The order of the low levels of BLi⁶⁺ at R = 1 bohr

Two electrons move in the continuum around fixed nuclei: B and Li are a distance R apart, where R = 1. In atomic units Ĥ = h₁ + h₂ + 1/r₁₂, with h = −∇²/2 − 5/r_B − 3/r_Li. Energies omit the nuclear repulsion, 15/1 = 15. The point group is C∞v, of whose rotations about the z axis only multiples of 45° are used to sort the states. Levels are numbered 1¹Σ⁺, 2¹Σ⁺, … in each sector. How much of their order can be proved?

Bounds are rounded outwards (lower ones down, upper ones up). Gaps come from the printed numbers.

The states of h below −1.65 are counted by the eigenvalues above 1 of its Birman–Schwinger kernel. Expanding that in 1300 Sturmians, with a bound on the rest, shows that eigenvalue number 30 is at most 0.97, so there are only 29: 9×σ + 6×π + 3×δ + φ. Gaussian orbitals |i⟩ approximate those, and 2×σ + 2×π more allow for correlation. Bounds on their residuals prove h ≥ Σ eᵢ|i⟩⟨i| − 1.65(1 − P), where P projects on all 35. These are the main ones used below, with their radius about the centre of charge, their mean inverse distance from each kind of centre (which shows where they sit) and their e:

orbital | √⟨r²⟩ | ⟨1/r_B⟩ | ⟨1/r_Li⟩ | e
1σ | 0.495 | 4.95 | 1.04 | −15.552
2σ | 0.744 | 1.25 | 3.10 | −9.351
1π | 0.956 | 1.34 | 1.00 | −5.789
3σ | 1.28 | 1.35 | 0.69 | −5.026
4σ | 1.1 | 1.31 | 1.41 | −4.529
5σ | 1.7 | 0.71 | 1.00 | −3.698
2π | 1.4 | 0.88 | 0.94 | −3.660
1δ | 1.6 | 0.74 | 0.68 | −3.140
3π | 2.1 | 0.68 | 0.57 | −2.865

Without repulsion a configuration has its bare energy, the sum of its e. A state with an electron outside P is only known to lie above −15.552 − 1.65 = −17.202, a ceiling on every bound from these orbitals. Bazley's projection restores part of the repulsion: by Cauchy–Schwarz, 1/r₁₂ is at least the operator that is (Q r₁₂ Q)⁻¹ on a set Q of configurations and 0 elsewhere, so that replacement lowers every level. Here Q holds all 1225 products, and the true Ĥ in the same space gives upper bounds (15 s). Each gap is relative to the level's distance below the one-electron ion at −15.548.

level | leading configuration (uncertified) | its bare energy | lower | upper | gap
1¹Σ⁺ | (1σ)² 98% | −15.552 − 15.552 = −31.104 | −28.478 | −28.162 | 2.5%
1³Σ⁺ | 1σ 2σ over 99% | −15.552 − 9.351 = −24.903 | −23.868 | −23.834 | 0.41%
2¹Σ⁺ | 1σ 2σ 98% | −15.552 − 9.351 = −24.903 | −23.726 | −23.632 | 1.2%
1³Π | 1σ 1π 98% | −15.552 − 5.789 = −21.341 | −20.216 | −20.181 | 0.76%
1¹Π | 1σ 1π 96% | −15.552 − 5.789 = −21.341 | −20.115 | −20.044 | 1.6%
2³Σ⁺ | 1σ 3σ 96% | −15.552 − 5.026 = −20.578 | −19.590 | −19.556 | 0.85%
3¹Σ⁺ | 1σ 3σ 92% | −15.552 − 5.026 = −20.578 | −19.478 | −19.389 | 2.3%
3³Σ⁺ | 1σ 4σ 95% | −15.552 − 4.529 = −20.081 | −19.074 | −19.008 | 1.9%
4¹Σ⁺ | 1σ 4σ 93% | −15.552 − 4.529 = −20.081 | −18.981 | −18.843 | 4.2%
4³Σ⁺ | 1σ 5σ 97% | −15.552 − 3.698 = −19.250 | −18.636 | −18.591 | 1.5%
5¹Σ⁺ | 1σ 5σ 95% | −15.552 − 3.698 = −19.250 | −18.618 | −18.552 | 2.2%
2³Π | 1σ 2π 96% | −15.552 − 3.660 = −19.212 | −18.427 | −18.389 | 1.3%
2¹Π | 1σ 2π 94% | −15.552 − 3.660 = −19.212 | −18.400 | −18.347 | 1.9%
1³Δ | 1σ 1δ 97% | −15.552 − 3.140 = −18.692 | −18.034 | −17.984 | 2.1%
1¹Δ | 1σ 1δ 97% | −15.552 − 3.140 = −18.692 | −18.033 | −17.980 | 2.2%
3³Π | 1σ 3π 95% | −15.552 − 2.865 = −18.417 | −17.822 | −17.796 | 1.2%
3¹Π | 1σ 3π 92% | −15.552 − 2.865 = −18.417 | −17.798 | −17.758 | 1.8%

The same calculation puts every other level at −17.584 or above, so exactly 5·1 + 4·2 + 4·3 + 4·6 = 49 states lie lower, counting each level's spin and spatial degeneracy. The proved order is 1¹Σ⁺ < 1³Σ⁺ < 2¹Σ⁺ < 1³Π < 1¹Π < 2³Σ⁺ < 3¹Σ⁺ < 3³Σ⁺ < 4¹Σ⁺ < {4³Σ⁺, 5¹Σ⁺} < {2³Π, 2¹Π} < {1³Δ, 1¹Δ} < {3³Π, 3¹Π}, with overlapping enclosures in braces.

Separate Temple–Lehmann bounds with correlated Gaussians narrow 1¹Σ⁺ to [−28.1798868, −28.1798685], 1³Σ⁺ to [−23.8372674, −23.8372086], 2¹Σ⁺ to [−23.64090, −23.64072] and 1³Π to [−20.186218, −20.185602].

Where one configuration makes up at least half of both a triplet and a singlet of the same symmetry, the best of these enclosures test Hund's rule. The means are those of the pure configuration in each spin:

configuration | levels | ⟨r₁₂⟩ | ⟨1/r₁₂⟩ | singlet − triplet | lower level
1σ 2σ | 1³Σ⁺, 2¹Σ⁺ | 1.04, 0.987 | 1.08, 1.28 | [0.1963086, 0.1965474] | triplet
1σ 1π | 1³Π, 1¹Π | 0.988, 0.926 | 1.21, 1.41 | [0.070602, 0.142218] | triplet
1σ 3σ | 2³Σ⁺, 3¹Σ⁺ | 1.11, 1.08 | 1.07, 1.29 | [0.078, 0.201] | triplet
1σ 4σ | 3³Σ⁺, 4¹Σ⁺ | 1.13, 1.09 | 1.10, 1.31 | [0.027, 0.231] | triplet
1σ 5σ | 4³Σ⁺, 5¹Σ⁺ | 1.79, 1.78 | 0.659, 0.698 | [−0.027, 0.084] | undecided
1σ 2π | 2³Π, 2¹Π | 1.43, 1.42 | 0.844, 0.895 | [−0.011, 0.080] | undecided
1σ 1δ | 1³Δ, 1¹Δ | 1.58, 1.58 | 0.732, 0.740 | [−0.049, 0.054] | undecided
1σ 3π | 3³Π, 3¹Π | 1.96, 1.95 | 0.641, 0.689 | [−0.002, 0.064] | undecided